Kerr modes with frequency doubling on an infinite decorated chain of three sites per cell

The a are boson annihilation operators, with no limit on the numbers n = a†a. H is the sum of h over all shifts of the site numbers by multiples of 3. Enclose the ground-state energy per cell, e₀, for
  (a) h = 2a₁†a₁ − 4a₂†a₂ + 2a₃†a₃ + 2a₁†²a₁² + 2a₂†²a₂² + 3a₃†²a₃² − (6a₁ + 8a₂ + 6a₃ + 4a₃†²a₁ + 2a₄†²a₁ + 2a₅†²a₁ + 4a₃†²a₂ + a₄†²a₂ + h.c.)
  (b) h = 4a₁†a₁ + 4a₂†a₂ + 4a₃†a₃ + a₁†²a₁² + 2a₂†²a₂² + a₃†²a₃² − (2a₂ + 12a₃ + a₃†²a₁ + a₄†²a₁ + 2a₅†²a₁ + a₃†²a₂ + 2a₄†²a₂ + h.c.)
  (c) h = a₁†a₁ + a₃†a₃ + a₁†²a₁² + 2a₂†²a₂² + a₃†²a₃² − (8a₁ + 12a₂ + 8a₃ + a₃†²a₁ + a₄†²a₁ + a₅†²a₁ + 2a₃†²a₂ + 2a₄†²a₂ + h.c.)
  (d) h = a₁†a₁ + a₂†a₂ + a₃†a₃ + 3a₁†²a₁² + 2a₂†²a₂² + 2a₃†²a₃² − (8a₁ + a₃†²a₁ + a₄†²a₁ + a₅†²a₁ + 3a₃†²a₂ + 6a₄†²a₂ + h.c.)

Bounds are rounded outwards (lower ones down, upper ones up). Percentages come from the rounded numbers as printed.

(a) With |A|² = A†A, put each term that changes the n's into a square:
  (4/3)|3a₁ − a₃²|² = 12a₁†a₁ + (4/3)a₃†²a₃² − (4a₃†²a₁ + h.c.)
  (2/3)|3a₁ − a₄²|² = 6a₁†a₁ + (2/3)a₄†²a₄² − (2a₄†²a₁ + h.c.)
  (2/3)|3a₁ − a₅²|² = 6a₁†a₁ + (2/3)a₅†²a₅² − (2a₅†²a₁ + h.c.)
  (4/3)|3a₂ − a₃²|² = 12a₂†a₂ + (4/3)a₃†²a₃² − (4a₃†²a₂ + h.c.)
  (1/4)|4a₂ − a₄²|² = 4a₂†a₂ + (1/4)a₄†²a₄² − (a₄†²a₂ + h.c.)
  2|−3 + a₁|² = 18 + 2a₁†a₁ − (6a₁ + h.c.)
  (8/3)|−3 + a₂|² = 24 + (8/3)a₂†a₂ − (8a₂ + h.c.)
  |−3 + 2a₃|² = 9 + 4a₃†a₃ − (6a₃ + h.c.)
Since a†²a² = n(n − 1), what is left, up to shifts, is −51 and a function of each whole number n:
  (13/12)n₁(n₁ − 1) − 24n₁ ≥ −145, at n₁ = 12
  (4/3)n₂(n₂ − 1) − (68/3)n₂ ≥ −108, at n₂ = 9
  (1/3)n₃(n₃ − 1) − 2n₃ ≥ −4, at n₃ = 3
The squares are nonnegative, so adding all this gives e₀ ≥ −308.

For an upper bound, take coherent states with α = (3.2, 3, 2.8) in every cell, which replace each a and a† by its α. Then ⟨h⟩ = 2·10.24 − 4·9 + 2·7.84 + 2·104.8576 + 2·81 + 3·61.4656 − 12·3.2 − 16·3 − 12·2.8 − 8·25.088 − 4·32.768 − 4·28.8 − 8·23.52 − 2·30.72 = −260.304.

Hence −308 ≤ e₀ ≤ −260.304, a gap of 18% of the trial energy's depth below the vacuum (at 0).

(b) Take
  (1/2)|2a₁ − a₃²|² = 2a₁†a₁ + (1/2)a₃†²a₃² − (a₃†²a₁ + h.c.)
  (1/3)|3a₁ − a₄²|² = 3a₁†a₁ + (1/3)a₄†²a₄² − (a₄†²a₁ + h.c.)
  (1/3)|3a₁ − 2a₅²|² = 3a₁†a₁ + (4/3)a₅†²a₅² − (2a₅†²a₁ + h.c.)
  (1/3)|3a₂ − a₃²|² = 3a₂†a₂ + (1/3)a₃†²a₃² − (a₃†²a₂ + h.c.)
  (1/2)|4a₂ − a₄²|² = 8a₂†a₂ + (1/2)a₄†²a₄² − (2a₄†²a₂ + h.c.)
  (1/5)|−5 + 2a₂|² = 5 + (4/5)a₂†a₂ − (2a₂ + h.c.)
  (1/3)|−9 + 4a₃|² = 27 + (16/3)a₃†a₃ − (12a₃ + h.c.)
What is left, up to shifts, is −32 and
  (1/6)n₁(n₁ − 1) − 4n₁ ≥ −26, at n₁ = 12
  (2/3)n₂(n₂ − 1) − (39/5)n₂ ≥ −134/5, at n₂ = 6
  (1/6)n₃(n₃ − 1) − (4/3)n₃ ≥ −10/3, at n₃ = 4
So e₀ ≥ −1322/15 ≥ −88.1334.

For an upper bound, take coherent states with α = (3.2, 2.2, 2.4) in every cell. Then ⟨h⟩ = 4·10.24 + 4·4.84 + 4·5.76 + 104.8576 + 2·23.4256 + 33.1776 − 4·2.2 − 24·2.4 − 2·18.432 − 2·32.768 − 4·15.488 − 2·12.672 − 4·22.528 = −77.9616.

Hence −88.1334 ≤ e₀ ≤ −77.9616, a gap of 13% of the trial energy's depth below the vacuum (at 0).

(c) Take
  (1/3)|3a₁ − a₃²|² = 3a₁†a₁ + (1/3)a₃†²a₃² − (a₃†²a₁ + h.c.)
  (1/4)|4a₁ − a₄²|² = 4a₁†a₁ + (1/4)a₄†²a₄² − (a₄†²a₁ + h.c.)
  (1/2)|2a₁ − a₅²|² = 2a₁†a₁ + (1/2)a₅†²a₅² − (a₅†²a₁ + h.c.)
  (1/2)|4a₂ − a₃²|² = 8a₂†a₂ + (1/2)a₃†²a₃² − (2a₃†²a₂ + h.c.)
  (1/3)|6a₂ − a₄²|² = 12a₂†a₂ + (1/3)a₄†²a₄² − (2a₄†²a₂ + h.c.)
  2|−4 + a₁|² = 32 + 2a₁†a₁ − (8a₁ + h.c.)
  4|−3 + a₂|² = 36 + 4a₂†a₂ − (12a₂ + h.c.)
  (4/5)|−5 + 2a₃|² = 20 + (16/5)a₃†a₃ − (8a₃ + h.c.)
What is left, up to shifts, is −88 and
  (5/12)n₁(n₁ − 1) − 10n₁ ≥ −65, at n₁ = 12
  (3/2)n₂(n₂ − 1) − 24n₂ ≥ −108, at n₂ = 8
  (1/6)n₃(n₃ − 1) − (11/5)n₃ ≥ −42/5, at n₃ = 7
So e₀ ≥ −1347/5 = −269.4.

For an upper bound, take coherent states with α = (3.8, 2.8, 3.2) in every cell. Then ⟨h⟩ = 14.44 + 10.24 + 208.5136 + 2·61.4656 + 104.8576 − 16·3.8 − 24·2.8 − 16·3.2 − 2·38.912 − 2·54.872 − 2·29.792 − 4·28.672 − 4·40.432 = −241.7856.

Hence −269.4 ≤ e₀ ≤ −241.7856, a gap of 11% of the trial energy's depth below the vacuum (at 0).

(d) Take
  (1/2)|2a₁ − a₃²|² = 2a₁†a₁ + (1/2)a₃†²a₃² − (a₃†²a₁ + h.c.)
  (1/3)|3a₁ − a₄²|² = 3a₁†a₁ + (1/3)a₄†²a₄² − (a₄†²a₁ + h.c.)
  (1/3)|3a₁ − a₅²|² = 3a₁†a₁ + (1/3)a₅†²a₅² − (a₅†²a₁ + h.c.)
  (3/2)|2a₂ − a₃²|² = 6a₂†a₂ + (3/2)a₃†²a₃² − (3a₃†²a₂ + h.c.)
  2|3a₂ − a₄²|² = 18a₂†a₂ + 2a₄†²a₄² − (6a₄†²a₂ + h.c.)
  (8/3)|−3 + a₁|² = 24 + (8/3)a₁†a₁ − (8a₁ + h.c.)
What is left, up to shifts, is −24 and
  (2/3)n₁(n₁ − 1) − (29/3)n₁ ≥ −40, at n₁ = 8
  (5/3)n₂(n₂ − 1) − 23n₂ ≥ −91, at n₂ = 7
  n₃ ≥ 0, at n₃ = 0
So e₀ ≥ −155.

For an upper bound, take coherent states with α = (2.8, 2.6, 2.2) in every cell. Then ⟨h⟩ = 7.84 + 6.76 + 4.84 + 3·61.4656 + 2·45.6976 + 2·23.4256 − 16·2.8 − 2·13.552 − 2·21.952 − 2·18.928 − 6·12.584 − 12·20.384 = −131.6928.

Hence −155 ≤ e₀ ≤ −131.6928, a gap of 18% of the trial energy's depth below the vacuum (at 0).